Rydberg blockade on a 14-site patch of the maple-leaf lattice, at detuning Δ = 1

14 atoms sit on a triangular grid of spacing 1 (dots are empty):
 1   2   3   .
   4   5   6
 .   .   7   8
   9  10  11
12  13  14   .
A radius of 1.9 blockades 40 pairs. No such pair may be doubly excited. In units of half the Rabi frequency, H = −Σ σˣᵢ − Δk on the allowed configurations, where k counts excited atoms and Δ = 1. Bound the lowest energy E₀.

Bounds, including those on Hψ/ψ, ⟨k⟩ and the cliques' levels, are rounded outwards (lower ones down, upper ones up). Widths come from the printed bounds.

Keeping the blockade only inside the cliques {1,2,4,5}, {3}, {6,7,8,11}, {9,10,13,14}, {12} enlarges the space, which can only lower the energy. Each clique is then a superatom whose drive grows as √size, with lowest level −(1 + √(1 + 4×4))/2 > −2.562 and −(1 + √(1 + 4×1))/2 > −1.619, so E₀ ≥ −3×2.562 − 2×1.619 = −10.924.

Off-diagonal elements are ≤ 0, so E₀ ≥ min Hψ/ψ for any ψ > 0 (Barta). The N(k) configurations with k excitations leave at most F(k) atoms free to be excited. Take ψ = 0.8ᵏ. Then Hψ/ψ (last column) is lowest for an excited set that leaves the most free:
k | N | such a set | its free atoms | F | −k/0.8 − k − 0.8F ≥
0 | 1 | {} | {1…14} | 14 | −11.2
1 | 14 | {1} | {3,6…14} | 10 | −10.25
2 | 51 | {1,3} | {8…14} | 7 | −10.1
3 | 51 | {1,3,8} | {9,12,13,14} | 4 | −9.95
4 | 13 | {1,3,8,12} | {14} | 1 | −9.8
5 | 1 | {1,3,8,12,14} | {} | 0 | −11.25
So this ψ gives E₀ ≥ −11.25. From above, ψ = 0.75ᵏ weights the rows by N×0.5625ᵏ ≈ 1, 7.88, 16.1, 9.08, 1.30, 0.0563. The unrounded weights give ⟨k⟩ ≥ 2.055, so E₀ ≤ −(1 + 2/0.75)⟨k⟩ ≤ −7.53.

Now let ψ be any function of k. Barta gives E₀ ≥ −10.05 if every ratio r(k) = ψ(k+1)/ψ(k) has F(k)r(k) ≤ 10.05 − k − k/r(k−1). Rounding each down:
  r(0) = 10.05/14 → 0.717
  r(1) = (10.05 − 1 − 1/0.717)/10 → 0.765
  r(2) = (10.05 − 2 − 2/0.765)/7 → 0.776
  r(3) = (10.05 − 3 − 3/0.776)/4 → 0.796
  r(4) = (10.05 − 4 − 4/0.796)/1 → 1.024
and finally 10.05 − 5 − 5/1.024 ≈ 0.17 ≥ 0. This is a tridiagonal eigenproblem with squared off-diagonals (k+1)F(k) = 14, 20, 21, 16, 5. Rayleigh's upper bound replaces F(k) by its mean (k+1)N(k+1)/N(k), giving 14, 2²×51/14 ≈ 14.6, 3²×51/51 ≈ 9.00, 4²×13/51 ≈ 4.08, 5²×1/13 ≈ 1.92.

Or each excited atom brings its own factor:
atoms | neighbours | factor | true occupation ≈
1, 12 | 1: {2,4,5} | 1.1 | 0.60
2, 13 | 2: {1,3,4,5,6} | 0.45 | 0.03
3, 14 | 3: {2,4,5,6,7} | 1.1 | 0.54
8 | 8: {5,6,7,10,11} | 1.03 | 0.57
4, 9 | 4: {1,2,3,5,7,9} | 0.53 | 0.03
6, 11 | 6: {2,3,5,7,8,11} | 0.53 | 0.04
5, 10 | 5: {1,2,3,4,6,7,8,10} | 0.35 | 0.01
7 | 7: {3,4,5,6,8,9,10,11,14} | 0.45 | 0.01
Of the 131 configurations, none is worse than the first of these three:
  {2,7,13} excited, none free: −3 − 3/0.45 ≥ −9.667
  {4,6,10} excited, none free: −3 − 2/0.53 − 1/0.35 ≥ −9.631
  {1,3,8,12,14} excited, none free: −5 − 4/1.1 − 1/1.03 ≥ −9.608
So E₀ ≥ −9.667, against −11.25 with one factor.

Barta's and Rayleigh's bounds, each optimized separately, with parameters counted after symmetry and widths relative to the 3.4207 that driving provably gains below −5:
  ψ(k), from the two tridiagonal eigenvalues (5 parameters): [−10.0405, −7.6945], 69%
  a factor per excited atom (8 parameters): [−9.6094, −8.3828], 36%
  × a function of k (12 parameters): [−9.0909, −8.3983], 20%
  × a factor per free atom (19 parameters): [−8.5216, −8.4185], 3.0%
  × pair factors at distance 2 in the blockade graph (36 parameters): [−8.4294, −8.4206], 0.26%
  eigenvector (all 131 configurations): [−8.4208, −8.4207]

Eigenvectors also give E₀ ≥ −7.7082 at Δ = 0.75 and −9.2349 at 1.25. By concavity in Δ, the ground state's ⟨k⟩ lies between 4(8.4207 − 7.7082) = 2.85 and 4(9.2349 − 8.4207) = 3.2568.